The scattering length of the finite-range potential r(1 − r⁴)² in the s wave, bounded by its Born series

In the continuum in three dimensions, H = −∇² + g v(r) (ħ = 1, mass ½), with v(r) = r(1 − r⁴)² for r < 1 and v = 0 beyond. At zero energy and ℓ = 0 the radial function R approaches 1 − a/r. How tightly do N Born terms confine a at g = 200 and g = −7.9, and what changes with ℓ = 1?

Bounds are rounded outwards (lower ones down, upper ones up), as is the limit on the eigenvalues x, but coefficients in formulas go to the nearest. Percentages, except shares of μ, come from the printed numbers.

Expand R = Σ(−g)ⁿfₙ from the free solution f₀ = 1. Later orders are bounded and solve −fₙ₊₁″ − 2fₙ₊₁′/r = v fₙ with fₙ₊₁′(1) = −fₙ₊₁(1). Then a = m₀g − m₁g² + m₂g³ − …, with mₙ = fₙ₊₁(1).

v f₀ = r − 2r⁵ + r⁹
f₁ = 32/231 − r³/12 + r⁷/28 − r¹¹/132
m₀ = 1/12 ≈ 0.08333333
v f₁ = 32r/231 − r⁴/12 − 64r⁵/231 + 17r⁸/84 + 32r⁹/231 − 25r¹²/154 + 47r¹⁶/924 − r²⁰/132
f₂ = 13147/800415 − 8r³/693 + r⁶/504 + 8r⁷/1617 − 17r¹⁰/9240 − 8r¹¹/7623 + 5r¹⁴/6468 − 47r¹⁸/316008 + r²²/66792
m₁ = 2896/302841 ≈ 0.009562774
m₂ ≈ 0.001111031, m₃ ≈ 0.0001292064, m₄ ≈ 0.00001502719, m₅ ≈ 1.747733×10⁻⁶, m₆ ≈ 2.032696×10⁻⁷

These are moments of a positive measure μ on the eigenvalues x of the Birman–Schwinger kernel K = √v (−∇²)⁻¹ √v, and a = ∫ g dμ/(1 + gx). Here Tr K = 32/231 ≈ 0.13853 and Tr K² = 142/10395 ≈ 0.013660, which exceeds each x², so 0 < x < 1/8.5. For g > −8.5, Jensen's inequality for dμ shows that (g/12)/(1 + 11584g/100947) is below a for repulsion and above it for attraction. For x dμ it gives a ≤ g/12 − (2896g²/302841)/(1 + 0.116183g). For (1 − 8.5x)dμ, whose mean is (m₁ − 8.5m₂)/(m₀ − 8.5m₁) ≈ 0.0580606, it gives a ≥ 0.00404702g/(1 + 0.0580606g) + 0.0792863g/(1 + 2g/17). With m₀m₂ − m₁² ≈ 1.1393×10⁻⁶, m₀m₃ − m₁m₂ ≈ 1.4266×10⁻⁷ and m₁m₃ − m₂² ≈ 1.1815×10⁻⁹, the two-point Gauss rule sharpens the first formula to (g/12 + 0.000872223g²)/(1 + 0.125220g + 0.00103703g²). Decimals are shown rounded, while these formulas, the Born sums and the bounds use unrounded ones. The tables use such rules for N moments, fixing nodes at the ends of the range as needed (Radau, Lobatto), and gaps are relative to a as found by direct integration.

At g = 200 the series diverges, its radius being below m₀/m₁ ≈ 8.714:
N | Born sum | lower | upper | gap
1 | 16.67 | 0.679 | 16.7 | 2080%
2 | −365.8 | 0.695 | 1.073 | 49%
3 | 8522 | 0.710 | 0.885 | 23%
4 | −198200 | 0.7635 | 0.870 | 14%
5 | 4610000 | 0.7639 | 0.7731 | 1.2%
6 | −1.072×10⁸ | 0.76969 | 0.7729 | 0.42%
7 | 2.495×10⁹ | 0.76970 | 0.769995 | 0.038%
Direct integration (uncertified) gives 0.769937, so the upper bound has 94% of the slack at N = 4. The hard sphere's a ≤ 1 beats the upper bound up to N = 2.

At g = −7.9 the sector has no bound state, since 7.9 < 8.5:
N | Born sum | lower | upper | gap
1 | −0.6583 | −9.33 | −0.65 | 108%
2 | −1.255 | −9.12 | −7.04 | 26%
3 | −1.803 | −8.94 | −7.922 | 13%
4 | −2.306 | −8.47 | −8.00041 | 5.9%
5 | −2.769 | −8.012 | −8.001218 | 0.13%
6 | −3.193 | −8.00149 | −8.00123733 | 0.0032%
Direct integration (uncertified) gives −8.00123746, so the four-term sum misses by 71% and the Gauss rule by 0.010%.

With ℓ = 1, R approaches r − a/r², R/r = Σ(−g)ⁿfₙ, f₀ = 1 and −fₙ₊₁″ − 4fₙ₊₁′/r = v fₙ with fₙ₊₁′(1) = −3fₙ₊₁(1):
v f₀ = r − 2r⁵ + r⁹
f₁ = 32/693 − r³/18 + r⁷/35 − r¹¹/154
m₀ = 4/315 ≈ 0.01269841
v f₁ = 32r/693 − r⁴/18 − 64r⁵/693 + 44r⁸/315 + 32r⁹/693 − 59r¹²/495 + 16r¹⁶/385 − r²⁰/154
f₂ = 2048/1334025 − 16r³/6237 + r⁶/972 + 32r⁷/24255 − 22r¹⁰/20475 − 16r¹¹/53361 + 59r¹⁴/117810 − 8r¹⁸/72765 + r²²/84700
m₁ = 22784/65786175 ≈ 0.0003463342
m₂ ≈ 0.00001012339, m₃ ≈ 2.995366×10⁻⁷
Now Tr K = 32/693 ≈ 0.046176 and Tr K² = 1024/1091475 ≈ 0.00093818, so 0 < x < 1/32. For g > −32, 0.00290263g/(1 + 0.0138550g) + 0.00979578g/(1 + g/32) ≤ a ≤ 4g/315 − 0.000346334g²/(1 + 0.0292301g). At g = 200 that is 0.424 ≤ a ≤ 0.517, around the integrated 0.4590, a gap of 20% instead of 23%. The Gauss rule (4g/315 + 0.0000928566g²)/(1 + 0.0345863g + 0.000146083g²) gives a ≥ 0.4544. Numerically, the largest x is 1/33.69 instead of 1/8.598, and its share of μ 90% instead of 99%.